A Schur complement for hard-core bosons on a graph of six sites and ten bonds

The bonds ⟨ij⟩ are 1–2, 1–3, 2–3, 2–4, 2–5, 2–6, 3–4, 3–5, 3–6, 5–6. N bosons, at most one to a site, have H = Σ [V nᵢnⱼ − t(bᵢ†bⱼ + bⱼ†bᵢ)]. Enclose the lowest eigenvalue E₀ for
  (a) N = 2; t = 2 on 2–5, 2–6, 3–5, 3–6 and 1 elsewhere; V = −2 on 2–3 and 1 elsewhere
  (b) N = 2; t = 2; V = −1
  (c) N = 2; t = 3; V = −4

Bounds, including intermediate ones, are rounded outwards (lower ones down, upper ones up). Percentages come from the rounded numbers as printed.

(a) No off-diagonal element is positive, so by Perron–Frobenius some ground state is nonnegative and has every symmetry. Up to the site permutations (1 4), (2 3) and (5 6), the amplitudes (with their weights) are ψ₁ on 110000 (4), ψ₂ on 100100 (1), ψ₃ on 100010 (4), ψ₄ on 011000 (1), ψ₅ on 010010 (4), ψ₆ on 000011 (1). The weight w counts the configurations that share an amplitude. H is symmetric for the squared norm Σ wψ², and ⟨H⟩ = Σ wψ(Hψ)/Σ wψ². On the amplitudes, H acts as
  (Hψ)₁ = −ψ₂ − 4ψ₃ − ψ₄
  (Hψ)₂ = −4ψ₁
  (Hψ)₃ = −4ψ₁ − ψ₃ − 2ψ₅
  (Hψ)₄ = −4ψ₁ − 2ψ₄ − 8ψ₅
  (Hψ)₅ = −2ψ₃ − 2ψ₄ − ψ₅ − 2ψ₆
  (Hψ)₆ = −8ψ₅ + ψ₆

Single out ψ₄, which has the lowest diagonal entry. Call its index a, and write Hₐₖ for the coefficient of ψₖ in (Hψ)ₐ. The block Q of the other amplitudes has no positive off-diagonal element. So for any positive vector u, it exceeds the diagonal matrix of the ratios dₖ = (Qu)ₖ/uₖ by a sum of squares. Eliminating those amplitudes then proves H ≥ E, if E is below every dₖ and Σₖ HₐₖHₖₐ/(dₖ − E) ≤ Hₐₐ − E. With u = (1, …, 1) the ratios are −5, −4, −7, −5, −7, and E = −8.22 passes:
  4/(−5 + 8.22) + 16/(−5 + 8.22) ≤ 6.2112 ≤ −2 + 8.22 = 6.22.

For an upper bound, ψ = (6, 3, 6, 18, 10, 9) has Hψ = (−45, −24, −50, −140, −76, −71) and ⟨H⟩ = (−1080 − 72 − 1200 − 2520 − 3040 − 639)/(144 + 9 + 144 + 324 + 400 + 81) = −8551/1102 ≤ −7.7595. Second-order perturbation theory, Hₐₐ − Σₖ HₐₖHₖₐ/(Hₖₖ − Hₐₐ), gives −2 − 2 − 16 = −20, provably too low.

Hence −8.22 ≤ E₀ ≤ −7.7595, a gap of 8.0% of the trial energy's depth below the best unsymmetrized configuration (at −2). Numerically (uncertified) E₀ ≈ −7.7662, so the lower bound has 99% of the slack.

(b) Now
  (Hψ)₁ = −3ψ₁ − 2ψ₂ − 4ψ₃ − 2ψ₄
  (Hψ)₂ = −8ψ₁
  (Hψ)₃ = −4ψ₁ − 2ψ₃ − 4ψ₅
  (Hψ)₄ = −8ψ₁ − ψ₄ − 8ψ₅
  (Hψ)₅ = −4ψ₃ − 2ψ₄ − 5ψ₅ − 2ψ₆
  (Hψ)₆ = −8ψ₅ − ψ₆

Single out ψ₅. With u = (1, …, 1) the ratios are −11, −8, −6, −9, −1, and E = −12.92 passes:
  16/(−6 + 12.92) + 16/(−9 + 12.92) + 16/(−1 + 12.92) ≤ 7.7361 ≤ −5 + 12.92 = 7.92.

With u = (20, 14, 19, 35, 20) the ratios are −117/10, −80/7, −118/19, −39/7, −1, and E = −11.86 passes:
  16/(−118/19 + 11.86) + 16/(−39/7 + 11.86) + 16/(−1 + 11.86) ≤ 6.8498 ≤ −5 + 11.86 = 6.86.

For an upper bound, ψ = (3, 2, 3, 5, 4, 3) has Hψ = (−35, −24, −34, −61, −48, −35) and ⟨H⟩ = (−420 − 48 − 408 − 305 − 768 − 105)/(36 + 4 + 36 + 25 + 64 + 9) = −1027/87 ≤ −11.8045. Second-order perturbation theory gives −5 − 16/3 − 4 − 4 ≈ −18.333, provably too low.

Hence −11.86 ≤ E₀ ≤ −11.8045, a gap of 0.51% of the trial energy's depth below the best unsymmetrized configuration (at −1). Numerically E₀ ≈ −11.8136, so the lower bound has 84% of the slack.

(c) Now
  (Hψ)₁ = −7ψ₁ − 3ψ₂ − 6ψ₃ − 3ψ₄
  (Hψ)₂ = −12ψ₁
  (Hψ)₃ = −6ψ₁ − 3ψ₃ − 6ψ₅
  (Hψ)₄ = −12ψ₁ − 4ψ₄ − 12ψ₅
  (Hψ)₅ = −6ψ₃ − 3ψ₄ − 10ψ₅ − 3ψ₆
  (Hψ)₆ = −12ψ₅ − 4ψ₆

Single out ψ₅. With u = (1, …, 1) the ratios are −19, −12, −9, −16, −4, and E = −21.56 passes:
  36/(−9 + 21.56) + 36/(−16 + 21.56) + 36/(−4 + 21.56) ≤ 11.3912 ≤ −10 + 21.56 = 11.56.

With u = (6, 4, 5, 11, 6) the ratios are −39/2, −18, −51/5, −116/11, −4, and E = −19.87 passes:
  36/(−51/5 + 19.87) + 36/(−116/11 + 19.87) + 36/(−4 + 19.87) ≤ 9.8521 ≤ −10 + 19.87 = 9.87.

For an upper bound, ψ = (7, 4, 6, 13, 10, 8) has Hψ = (−136, −84, −120, −256, −199, −152) and ⟨H⟩ = (−3808 − 336 − 2880 − 3328 − 7960 − 1216)/(196 + 16 + 144 + 169 + 400 + 64) ≤ −19.7451. Second-order perturbation theory gives −10 − 36/7 − 6 − 6 ≈ −27.143, provably too low.

Hence −19.87 ≤ E₀ ≤ −19.7451, a gap of 0.79% of the trial energy's depth below the best unsymmetrized configuration (at −4). Numerically E₀ ≈ −19.7501, so the lower bound has 96% of the slack.